An off-centre donor in a parabolic well

The confinement has ω_z = 0.25. In effective atomic units and without spin, H = ½p² + 0.03125(z − 0.5)² − 1/r. Enclose E, the lowest level with L_z = m = 0, in the 3D continuum.

Bounds, including intermediate ones, are rounded outwards (lower ones down, upper ones up), and each ε up to which W ≥ 0 is proved is rounded down. Gaps and percentages come from the printed numbers.

Expanded, H = H₀ − 1/r with H₀ = ½p² + 0.03125z² − 0.03125z + 0.0078125. Its spectrum in the sector starts at E₀ = 0.5·0.25 = 0.125.

Dropping the harmonic terms leaves the Coulomb level n = 1, so E ≥ −1/2. Giving 0.49p² to the attraction puts its level n = 1 at −0.5/0.98. Then H₀ − 0.49p² starts at 0.125·√0.02 ≥ 0.0176. Together, E ≥ −0.4927. From above, the trial function e^(−λr) with nℓ = 1s has ⟨H⟩ = 0.5λ² − λ + 0.0078125 + 0.03125/λ², and λ = 1.1 gives E ≤ −0.4613.

To prove E ≥ ε, show that H − ε has no negative eigenvalue. For a share t of the kinetic energy, write H − ε = [t(p² + λ²)/2 − 1/r] + W. The bracket is diagonal in the Sturmians, which are Coulomb functions with the common exponent λ and ⟨1/r⟩ = 1. Its entries are tλn − 1, with n = radial nodes + ℓ + 1, so only the first few are negative. If W ≥ 0, then W ≥ WP(PWP)⁻¹PW for any projector P (Aronszajn), and with P on a few Sturmians that leaves a finite matrix. For one function φ, with w = ⟨s, Wφ⟩ on each Sturmian s, the determinant changes sign, so that one negative eigenvalue is lifted, if ⟨φ, Wφ⟩ + Σw²/(tλn − 1) < 0. Sturmians left out of a table have w = 0.

Take t = 0.85, λ = 1.1 and ε = −0.4676. Then H₀ − 0.425p² starts at 0.125·√0.15 ≥ 0.048412. That is at least ε + tλ²/2 = 0.04665, so W ≥ 0. For the single Sturmian φ with nℓ = 1s,
  Wφ = [0.165/r − 0.1295875 + 0.03125z² − 0.03125z]φ.
The table has each operator's element between s and φ at λ = 1. By scaling, w is their sum with the weights −0.1295875/1.1 ≈ −0.11781, 0.03125/1.1³ ≈ 0.023479 and −0.03125/1.1² ≈ −0.025826, plus 0.165 for s = φ.
s (nℓ) | overlap | z² | z | w | tλn − 1 | w²/(tλn − 1)
1s | 1 | 1 | 0 | 0.07067 | −0.065 | −0.07683
2s | −√2/2 | −3√2/2 | 0 | 0.03350 | 0.87 | 0.001290
2p | 0 | 0 | √2 | −0.03652 | 0.87 | 0.001533
3s | 0 | √3 | 0 | 0.04067 | 1.805 | 9.164e-4
3p | 0 | 0 | −√2/2 | 0.01826 | 1.805 | 1.8e-4
3d | 0 | √6 | 0 | 0.05751 | 1.805 | 0.001832
4s | 0 | −1/2 | 0 | −0.01174 | 2.74 | 5.0e-5
4d | 0 | −1 | 0 | −0.02348 | 2.74 | 2.0e-4
The last column and ⟨φ, Wφ⟩ = 0.07067 add up to −1.6e-4 < 0. That lifts the bracket's only negative entry, so E ≥ −0.4676.

A mixture φ = Σ c·s does better, at t = 0.97, λ = 1 and ε = −0.467. Then H₀ − 0.485p² starts at 0.125·√0.03 ≥ 0.021650. That covers ε + tλ²/2 = 0.018. With ⟨X⟩ for ⟨s, Xφ⟩ at λ = 1,
  w = ⟨s, Wφ⟩ = 0.03·n·c − 0.0251875⟨1⟩ + 0.03125⟨z²⟩ − 0.03125⟨z⟩.
s (nℓ) | c | ⟨1⟩ | ⟨z²⟩ | ⟨z⟩ | w | tλn − 1 | w²/(tλn − 1)
1s | 10 | 9.2929 | 7.8787 | 0 | 0.31214 | −0.03 | −3.2477
2s | 1 | −5.0711 | −14.213 | 0 | −0.25643 | 0.94 | 0.069954
2p | 0 | 0 | 0 | 11.142 | −0.34819 | 0.94 | 0.12897
3s | 0 | −1.2247 | 7.5225 | 0 | 0.26593 | 1.91 | 0.037026
3p | 0 | 0 | 0 | −3.07107 | 0.095971 | 1.91 | 0.00482
3d | 0 | 0 | 15.835 | 0 | 0.49484 | 1.91 | 0.12820
4s | 0 | 0 | 1.36396 | 0 | 0.042624 | 2.88 | 6.31e-4
4p | 0 | 0 | 0 | −1.58114 | 0.049411 | 2.88 | 8.48e-4
4d | 0 | 0 | −1.5147 | 0 | −0.047334 | 2.88 | 7.78e-4
5s | 0 | 0 | −1.58114 | 0 | −0.049411 | 3.85 | 6.34e-4
5d | 0 | 0 | −2.64575 | 0 | −0.082680 | 3.85 | 0.00178
Here Σ cw = 2.865 and the last column sums to −2.874. Their total is negative, so E ≥ −0.467.

Now P takes all Sturmians with n ≤ N. The upper bound is Rayleigh–Ritz's in the same shells, with its own λ, and both are checked in interval arithmetic.
N | functions | λ | t | lower | upper | gap/binding | seconds, given λ
1 | 1 | 1.1 | 0.85 | −0.4675 | −0.4613 | 0.010 | 0.01
2 | 3 | 1 | 0.97 | −0.46668 | −0.4646 | 0.0035 | 0.01
3 | 6 | 1.1 | 0.85 | −0.466397 | −0.46619 | 3.5e-4 | 0.01
5 | 15 | 1.1 | 0.85 | −0.4663487 | −0.4663385 | 1.7e-5 | 0.01
7 | 28 | 1.5 | 0.49 | −0.46634428 | −0.46634373 | 9.3e-7 | 0.01
The binding energy obeys 0.59134373 ≤ E₀ − E ≤ 0.59134428, and relative gaps use its lower end. The earlier lower bounds fall short of the best upper one by 5.7% (free atom), 4.5% (shared kinetic energy), 0.21% (one-function projection) and 0.11% (mixture). For a host like GaAs (mass 0.067, permittivity 12.5) the energy unit is 11.7 meV, so this level lies about 6.92 meV below E₀.

Perturbation theory from −1/2 adds 5/128 at first order, and −0.003499 (ℓ = 0), −0.002197 (ℓ = 1) and −5/1536 (ℓ = 2) at second order. Its total, −0.46989, is below the best lower bound by 0.60% of the binding energy.

Keeping only the lowest angular momenta, at N = 5 and the same λ, with t searched afresh:
max ℓ | its weight in ψ at N = 7 (uncertified) | lower | upper
0 | 0.9960 | −0.46678 | −0.4635
1 | 0.0021 | −0.46652 | −0.4648
2 | 0.0018 | −0.466356 | −0.466293
3 | 2.8e-5 | −0.4663506 | −0.466321

At N = 5 and λ = 1.1, a small t leaves more Sturmians with tλn < 1, and a large t makes W ≥ 0 fail sooner:
t | 1/(tλ) | W ≥ 0 is proved up to ε = | lower
0.09 | 10.1 | 0.0647 | none found
0.2 | 4.55 | −0.0092 | −0.46653
0.5 | 1.82 | −0.2142 | −0.466363
0.85 | 1.07 | −0.4659 | −0.4663487
0.92 | 0.988 | −0.5213 | −0.5213

The best Ritz function's moments (uncertified), with the first trial's in brackets, are ⟨1/r⟩ ≈ 1.04 (1.10), ⟨x² + y²⟩ ≈ 1.87 (1.65), ⟨z²⟩ ≈ 0.793 (0.826) and ⟨z⟩ ≈ 0.0815 (0).

Other levels, bounded the same way:
sector | level | lower | upper | level − E ≥ | ≤
m = 1 | 1 | −0.04395 | −0.04393 | 0.42239 | 0.42242
m = 2 | 1 | 0.05052 | 0.05054 | 0.51686 | 0.51689

Varying a factor on the confining frequencies:
factor | E₀ | binding at least | at most
0.3 | 0.0375 | 0.53405 | 0.53406
0.7 | 0.0875 | 0.56991 | 0.56995
1 | 0.125 | 0.59134 | 0.59135
1.4 | 0.175 | 0.61450 | 0.61451